Two-sided bounds on the four lowest ³D° levels of Ar¹⁶⁺

Two electrons move in continuous space around a fixed nucleus of charge 18. In atomic units,
H = p₁²/2 + p₂²/2 − 18/r₁ − 18/r₂ + 1/r₁₂.
The ³D° sector has L = 2, odd parity and antisymmetry in the positions of 1 and 2. It has no s orbitals, so its continuum starts at E∞ = −40.5, the 2p energy of Ar¹⁷⁺. Enclose its lowest levels E₁ ≤ E₂ ≤ E₃ ≤ E₄, relative to the binding energies Bₖ = E∞ − Eₖ.

Bounds and the final ranges are rounded outwards (lower ends down, upper ends up). Gaps, shortfalls and percentages in the text come from the printed numbers, unless stated otherwise.

Dropping the repulsion. Removing the positive term 1/r₁₂ lowers every level and leaves the hydrogenic energies −162/n₁² − 162/n₂², of which those with both particles above 2p lie in the continuum. So E₁ ≥ −58.500 (2p3d), E₂ ≥ −50.625 (2p4d), E₃ ≥ −46.980 (2p5d), E₄ ≥ −45.000 (2p6d) and E₅ ≥ −43.807 (2p7d). These products are antisymmetrized and coupled to L = 2. The radial functions begin 2p ∝ r exp(−9r), 3d ∝ r² exp(−6r), 4d ∝ r²(1 − 1.5r) exp(−4.5r), 5d ∝ r²(1 − 2.4r + 1.23r²) exp(−3.6r) and 6d ∝ r²(1 − 3r + (18/7)r² − (9/14)r³) exp(−3r).

Bazley's projection. Part of the repulsion can be put back: summed over the lowest j of these states, Cauchy–Schwarz gives 1/r₁₂ ≥ Σ |m⟩(D⁻¹)ₘₙ⟨n| with Dₘₙ = ⟨m|r₁₂|n⟩. For 2p3d, 2p4d, 2p5d and 2p6d,
D ≈ [0.628, −0.183, −0.0714, −0.0418; −0.183, 1.20, −0.335, −0.130; −0.0714, −0.335, 1.94, −0.521; −0.0418, −0.130, −0.521, 2.85],
D⁻¹ ≈ [1.70, 0.303, 0.132, 0.0628; 0.303, 0.943, 0.196, 0.0834; 0.132, 0.196, 0.586, 0.118; 0.0628, 0.0834, 0.118, 0.377],
whose diagonal keeps 90%, 88%, 85% and 78% of their mean repulsions 1.88, 1.07, 0.691 and 0.483. Adding such a matrix, unrounded, to the j energies and diagonalizing gives the bounds below, for some of the j tried. States left out keep their energies, and are named in brackets where they set a bound.
j | up to | E₁ ≥ | E₂ ≥ | E₃ ≥ | E₄ ≥ | E₅ ≥
1 | 2p3d | −56.909 | −50.625 (2p4d) | −46.980 (2p5d) | −45.000 (2p6d) | −43.807 (2p7d)
2 | 2p4d | −56.845 | −49.746 | −46.980 (2p5d) | −45.000 (2p6d) | −43.807 (2p7d)
4 | 2p6d | −56.817 | −49.684 | −46.390 | −44.613 | −43.807 (2p7d)
5 | 2p7d | −56.812 | −49.677 | −46.378 | −44.591 | −43.522
6 | 2p8d | −56.809 | −49.673 | −46.373 | −44.583 | −43.506
17 | 2p19d | −56.802 | −49.663 | −46.361 | −44.569 | −43.489

Temple and Lehmann. Take the bound on E₅, rounded down, as ρ = −43.49. No level lies between E₄ and ρ, so (H − E₄)(H + 43.49) ≥ 0. Any ψ with ⟨H⟩ < −43.49 and variance σ² then gives E₄ ≥ ⟨H⟩ − σ²/(−43.49 − ⟨H⟩). Temple's bound uses the fourth Rayleigh–Ritz function, and Lehmann's the function that maximizes the right-hand side, among
ψ = [Aw₂P(Ω) + Aw₁P(Ω − 2)] exp(−9r₁ − 2.8r₂) + Aw₂P(Ω − 2) exp(−10r₁ − 10r₂) − (1 ↔ 2),
where wⱼ = xⱼ + iyⱼ, A = w₁z₂ − z₁w₂, and each P(n) is any polynomial of degree n in r₁, r₂, r₁₂ (absent for n < 0). For φ = Aw₂ exp(−9r₁ − 2.8r₂), with θᵢ the angle at particle i,
Hφ/φ ≈ −44.42 − 9.6/r₂ + 1/r₁₂,
[H, r₁₂]φ/φ ≈ −5/r₁₂ + 9 cos θ₁ + 2.8 cos θ₂ + w₁/(w₂r₁₂),
so a factor 1 + 0.25r₁₂ cancels φ's pole at r₁₂ = 0. The table gives the Ritz upper bound, that function's variance, the two lower bounds, and the gap from Lehmann to Ritz.
Ω | terms | Ritz | σ² | Temple | Lehmann | gap/B₄ | seconds
1 | 4 | −19.9 | 731 | – | – | – | 0.06
2 | 12 | −35.5 | 407 | – | – | – | 0.2
3 | 28 | −44.5273 | 0.0350 | −44.562 | −44.5367 | 0.0023 | 0.3
4 | 55 | −44.52897 | 0.00111 | −44.5301 | −44.52974 | 1.9e-4 | 0.7
5 | 96 | −44.5289835 | 9.30e-5 | −44.529074 | −44.529045 | 1.5e-5 | 0.8
6 | 154 | −44.5289840 | 7.00e-6 | −44.5289908 | −44.5289886 | 1.1e-6 | 2
7 | 232 | −44.52898405 | 8.63e-7 | −44.52898489 | −44.52898461 | 1.4e-7 | 5
Up to Ω = 2 the Ritz value exceeds −43.49, so no lower bound is given. At Ω = 3, by the unrounded values, Lehmann gives up about 5.3e-4 in ⟨H⟩ to cut σ² from 0.0350 to 0.0102. Interval arithmetic certifies −44.52898461 ≤ E₄ ≤ −44.52898405, and the upper bound gives the scale B₄ ≈ 4.029.

A certificate of 11 terms:
ψ = (1 − 2.859r₂ − 0.0006795r₁₂ + 2.327r₂² − 0.5507r₂³) Aw₂ exp(−9r₁ − 2.8r₂) + (0.003988 − 0.00318r₂ + 0.003777r₁) Aw₁ exp(−9r₁ − 2.8r₂) + (0.03254 + 0.1158r₁ + 0.4501r₁₂) Aw₂ exp(−10r₁ − 10r₂) − (1 ↔ 2)
has ⟨H⟩ ≈ −44.52698 and σ² ≈ 0.0121. Subtracting 0.0121/1.03698 gives E₄ ≥ −44.5387, which is 0.0024 B₄ short of the upper bound. Refitting without each term in turn, with unrounded coefficients, multiplies the shortfall by 170, 180, 1.0, 190, 210, 1.2, 1.1, 1.1, 1.1, 1.1, 3.4.

Uncertified moments of three trial functions for E₄, where a cusp is the mean logarithmic slope of ψ/A at contact:
function | Ritz, Ω = 3 | Lehmann, Ω = 3 | Ritz, Ω = 7
⟨r₁⟩ = ⟨r₂⟩ | 1.660 | 1.670 | 1.633
⟨r₁₂⟩ | 3.058 | 3.077 | 3.005
⟨1/r₁₂⟩ | 0.4484 | 0.4393 | 0.4590
cusp in r₁ (Kato's value: −9) | −9.003 | −9.001 | −9.000

Level 3. The lower bound on E₄, rounded down, now serves as ρ = −44.53, with
ψ = [Aw₂P(Ω) + Aw₁P(Ω − 2)] exp(−9r₁ − 3.4r₂) + Aw₂P(Ω − 2) exp(−10r₁ − 10r₂) − (1 ↔ 2). Its first term has Hφ/φ ≈ −46.28 − 7.8/r₂ + 1/r₁₂.
Ω | terms | Ritz | σ² | Temple | Lehmann | gap/B₃ | seconds
1 | 4 | −21.8 | 325 | – | – | – | 0.04
2 | 12 | −46.3048 | 0.0556 | −46.337 | −46.334 | 0.0050 | 0.1
3 | 28 | −46.30576 | 0.0101 | −46.3115 | −46.3105 | 8.2e-4 | 0.3
4 | 55 | −46.30584 | 8.72e-4 | −46.30634 | −46.30624 | 6.9e-5 | 0.6
5 | 96 | −46.3058513 | 6.35e-5 | −46.305888 | −46.305878 | 4.6e-6 | 1
6 | 154 | −46.30585162 | 4.60e-6 | −46.3058543 | −46.3058536 | 3.4e-7 | 3
7 | 232 | −46.305851636 | 7.58e-7 | −46.30585207 | −46.30585193 | 5.1e-8 | 5
Up to Ω = 1 the Ritz value exceeds −44.53, so no lower bound is given. So −46.30585193 ≤ E₃ ≤ −46.305851636, and the upper bound gives the scale B₃ ≈ 5.806.

A certificate of 10 terms:
ψ = (1 − 2.31r₂ + 0.0211r₁₂ + 1.14r₂² − 0.0233r₂r₁₂ − 0.00894r₁₂² + 0.00832r₂r₁₂²) Aw₂ exp(−9r₁ − 3.4r₂) + (0.00881 − 0.0069r₂) Aw₁ exp(−9r₁ − 3.4r₂) + (0.369r₁₂) Aw₂ exp(−10r₁ − 10r₂) − (1 ↔ 2)
has ⟨H⟩ ≈ −46.30557 and σ² ≈ 0.0122. Subtracting 0.0122/1.77557 gives E₃ ≥ −46.3125, which is 0.0011 B₃ short of the upper bound. Refitted without each term in turn, the shortfall grows by factors of 400, 470, 1.2, 510, 1.1, 1.1, 1.3, 1.6, 1.3, 2.9.

What mattered for E₃. With the space at Ω = 5 restricted in one way at a time, the unrounded bounds lie this far from the unrounded Ritz value at Ω = 7, in units of B₃:
restriction | terms | Ritz above | Lehmann below
full space | 96 | 4.8e-8 | 4.4e-6
without exp(−10r₁ − 10r₂) | 76 | 4.4e-6 | 2.6e-4
no r₁₂ in P | 41 | 1.1e-4 | 9.8e-4
even powers of r₁₂ in P | 60 | 1.6e-5 | 6.9e-4
P linear in r₁₂ | 68 | 1.4e-6 | 1.3e-4
P quadratic in r₁₂ | 84 | 1.1e-7 | 1.4e-5
only the factor Aw₂ | 76 | 1.7e-7 | 9.5e-6
exact cusps for each factor and exponential | 69 | 2.0e-6 | 7.7e-5

Level 2. The lower bound on E₃, rounded down, now serves as ρ = −46.31, with
ψ = [Aw₂P(Ω) + Aw₁P(Ω − 2)] exp(−9r₁ − 5.5r₂) + Aw₂P(Ω − 2) exp(−10r₁ − 10r₂) − (1 ↔ 2). Its first term has Hφ/φ ≈ −55.625 − 1.5/r₂ + 1/r₁₂.
Ω | terms | Ritz | σ² | Temple | Lehmann | gap/B₂ | seconds
1 | 4 | −48.0 | 21.0 | −61 | −56.7 | 0.96 | 0.07
2 | 12 | −49.50 | 2.31 | −50.23 | −49.67 | 0.019 | 0.2
3 | 28 | −49.57805 | 0.1372 | −49.621 | −49.5825 | 4.9e-4 | 0.5
4 | 55 | −49.58062 | 0.00393 | −49.5819 | −49.58075 | 1.4e-5 | 0.9
5 | 96 | −49.5806741 | 8.28e-5 | −49.580700 | −49.5806798 | 6.3e-7 | 2
6 | 154 | −49.580674798 | 3.20e-6 | −49.58067578 | −49.58067538 | 6.4e-8 | 4
At Ω = 2, by the unrounded values, Lehmann gives up about 0.066 in ⟨H⟩ to cut σ² from 2.31 to 0.708. So −49.58067538 ≤ E₂ ≤ −49.580674798, and the upper bound gives the scale B₂ ≈ 9.081.

A certificate of 9 terms:
ψ = (1 − 0.906r₂ − 0.0409r₁ + 0.521r₂² + 0.125r₁r₁₂ − 1.85r₂³ − 0.0901r₁r₂r₁₂) Aw₂ exp(−9r₁ − 5.5r₂) + (−0.179 + 0.294r₁₂) Aw₂ exp(−10r₁ − 10r₂) − (1 ↔ 2)
has ⟨H⟩ ≈ −49.5524 and σ² ≈ 0.129. Subtracting 0.129/3.2424 gives E₂ ≥ −49.593, which is 0.0014 B₂ short of the upper bound. Refitted without each term in turn, the shortfall grows by factors of 15, 1.9, 1.1, 1.2, 1.3, 10, 1.2, 1.3, 2.0.

Lehmann's bound on E₂ at Ω = 5, with other proved values of ρ, each rounded down, and its shortfall from the upper bound −49.580674798:
level that ρ bounds, and how | ρ | E₂ ≥ | shortfall/B₂
E₃, no repulsion | −46.98 | −49.5806841 | 1.0e-6
E₃, Bazley, j = 17 | −46.37 | −49.5806811 | 6.9e-7
E₃, as above | −46.31 | −49.5806798 | 5.5e-7
Lehmann's method can also skip a level. Bazley gives E₄ ≥ −44.57, and if (H − E)(H + 44.57) is negative on a two-dimensional space, then two levels lie in between, so E₂ > E. At Ω = 5 that gives E₂ ≥ −49.5806784, and cuts the shortfall from 5.5e-7 to 4.0e-7 B₂.

Level 1. The lower bound on E₂, rounded down, now serves as ρ = −49.59, with
ψ = [Aw₂P(Ω) + Aw₁P(Ω − 2)] exp(−9r₁ − 5.7r₂) + Aw₂P(Ω − 2) exp(−10r₁ − 10r₂) − (1 ↔ 2). Its first term has Hφ/φ ≈ −56.745 − 0.9/r₂ + 1/r₁₂.
Ω | terms | Ritz | σ² | Temple | Lehmann | gap/B₁ | seconds
0 | 1 | −56.6589 | 0.320 | −56.705 | −56.705 | 0.0029 | 0.04
1 | 4 | −56.6625 | 0.109 | −56.678 | −56.678 | 9.6e-4 | 0.03
2 | 12 | −56.66369 | 0.0150 | −56.6659 | −56.6655 | 1.1e-4 | 0.08
3 | 28 | −56.66379 | 0.00208 | −56.66409 | −56.66404 | 1.5e-5 | 0.2
4 | 55 | −56.663804 | 2.30e-4 | −56.663837 | −56.663831 | 1.7e-6 | 0.6
5 | 96 | −56.66380493 | 2.74e-5 | −56.6638089 | −56.6638080 | 1.9e-7 | 1
So −56.6638080 ≤ E₁ ≤ −56.66380493, and the upper bound gives the scale B₁ ≈ 16.16.

A certificate of 8 terms:
ψ = (1 + 0.19r₁₂ − 0.14r₁r₂ + 0.13r₁r₁₂ − 0.16r₁₂² + 0.048r₁₂³) Aw₂ exp(−9r₁ − 5.7r₂) + (0.086 + 0.14r₁) Aw₂ exp(−10r₁ − 10r₂) − (1 ↔ 2)
has ⟨H⟩ ≈ −56.66357 and σ² ≈ 0.0104. Subtracting 0.0104/7.07357 gives E₁ ≥ −56.6651, which is 8.0e-5 B₁ short of the upper bound. Refitted without each term in turn, the shortfall grows by factors of 2200, 9.7, 3.4, 3.4, 4.1, 2.1, 3.6, 2.0.

Where the slack in E₁ is. By quadrature, each range of the larger distance holds these shares of the Ritz function's probability and variance:
max(r₁, r₂) | probability at Ω = 4 | σ² at Ω = 2 | σ² at Ω = 4
below 0.1 | < 0.1% | 0.2% | 0.2%
0.1 to 0.3 | 3.7% | 36.4% | 28.7%
0.3 to 0.7 | 64.5% | 47.7% | 60.5%
0.7 to 2 | 31.8% | 15.6% | 10.4%
above 2 | < 0.1% | 0.1% | 0.2%

Larger spaces. Extra terms can go into a higher degree, or into tighter exponentials. With each ρ unchanged:
level | added to ψ | Ω | terms | Ritz | Lehmann | gap/Bₖ | seconds
E₁ | none | 9 | 460 | −56.6638049968 | −56.6638050010 | 2.6e-10 | 20
E₁ | Aw₂P(Ω − 3) exp(−30r₁ − 30r₂) | 9 | 544 | −56.66380499691 | −56.66380499748 | 3.5e-11 | 30
E₁ | Aw₂P(Ω − 3) exp(−30r₁ − 30r₂) + Aw₂P(Ω − 4) exp(−90r₁ − 90r₂) | 10 | 820 | −56.663804996922 | −56.663804996990 | 4.2e-12 | 80
E₂ | none | 9 | 460 | −49.5806748086 | −49.5806748145 | 6.5e-10 | 30
E₂ | Aw₂P(Ω − 3) exp(−30r₁ − 30r₂) | 9 | 544 | −49.58067480868 | −49.58067480956 | 9.7e-11 | 50
E₂ | Aw₂P(Ω − 3) exp(−30r₁ − 30r₂) + Aw₂P(Ω − 4) exp(−90r₁ − 90r₂) | 10 | 820 | −49.58067480868 | −49.58067480880 | 1.3e-11 | 100
E₃ | none | 9 | 460 | −46.305851637 | −46.305851655 | 3.1e-9 | 20
E₃ | Aw₂P(Ω − 3) exp(−30r₁ − 30r₂) | 9 | 544 | −46.3058516374 | −46.3058516402 | 4.8e-10 | 20
E₃ | Aw₂P(Ω − 3) exp(−30r₁ − 30r₂) + Aw₂P(Ω − 4) exp(−90r₁ − 90r₂) | 10 | 820 | −46.30585163745 | −46.30585163779 | 5.9e-11 | 60
E₄ | none | 9 | 460 | −44.528984057 | −44.528984082 | 6.2e-9 | 10
E₄ | Aw₂P(Ω − 3) exp(−30r₁ − 30r₂) | 9 | 544 | −44.5289840571 | −44.5289840614 | 1.1e-9 | 20
E₄ | Aw₂P(Ω − 3) exp(−30r₁ − 30r₂) + Aw₂P(Ω − 4) exp(−90r₁ − 90r₂) | 10 | 820 | −44.52898405716 | −44.52898405767 | 1.3e-10 | 60
Each level's first gap divided by its second is 7.4 for E₁, 6.7 for E₂, 6.5 for E₃ and 5.6 for E₄. The best bounds are −56.663804996990 ≤ E₁ ≤ −56.663804996922, −49.58067480880 ≤ E₂ ≤ −49.58067480868, −46.30585163779 ≤ E₃ ≤ −46.30585163745 and −44.52898405767 ≤ E₄ ≤ −44.52898405716.

Bazley's slack. At j = 17, with an eigenvector of about 0.999 2p3d − 0.045 2p4d − 0.014 2p5d − 0.0070 2p6d + …, the bound E₁ ≥ −56.802 falls short of the best upper bound by 0.0086 B₁. By the unrounded bounds, adding the single state 3p3d recovers 1.2% of the shortfall, 3p4d 0.018%, 3d4p 0.21%, 3d4f 6.3%, 4p4d 0.011% and 4d4f 0.73%. These gains needn't add, and these states together recover 8.6%.

What follows. Far out, the outer electron feels −17/r, so B = 144.5/ν² defines an effective quantum number ν. One unit of energy is about 27.211 eV, and the approximate values come from the lower ends. The last 3 columns show how far each lower bound falls short of the best upper one, divided by that level's scale.
k | Bₖ | ≈ Bₖ in eV | ν | no repulsion | Bazley | Lehmann
1 | 16.163804996922 to 16.163804996990 | 440 | 2.989 to 2.990 | 0.11 | 0.0086 | 4.2e-12
2 | 9.08067480868 to 9.08067480880 | 247 | 3.989 to 3.990 | 0.12 | 0.0091 | 1.3e-11
3 | 5.80585163745 to 5.80585163779 | 158 | 4.988 to 4.989 | 0.12 | 0.0095 | 5.9e-11
4 | 4.02898405716 to 4.02898405767 | 110 | 5.988 to 5.989 | 0.12 | 0.0099 | 1.3e-10
A separate calculation by the same method puts the ¹S ground state between −312.907186076624 and −312.907186076610, so in this nonrelativistic model E₁ lies 256.243381079620 to 256.243381079702 above it, or about 6973 eV.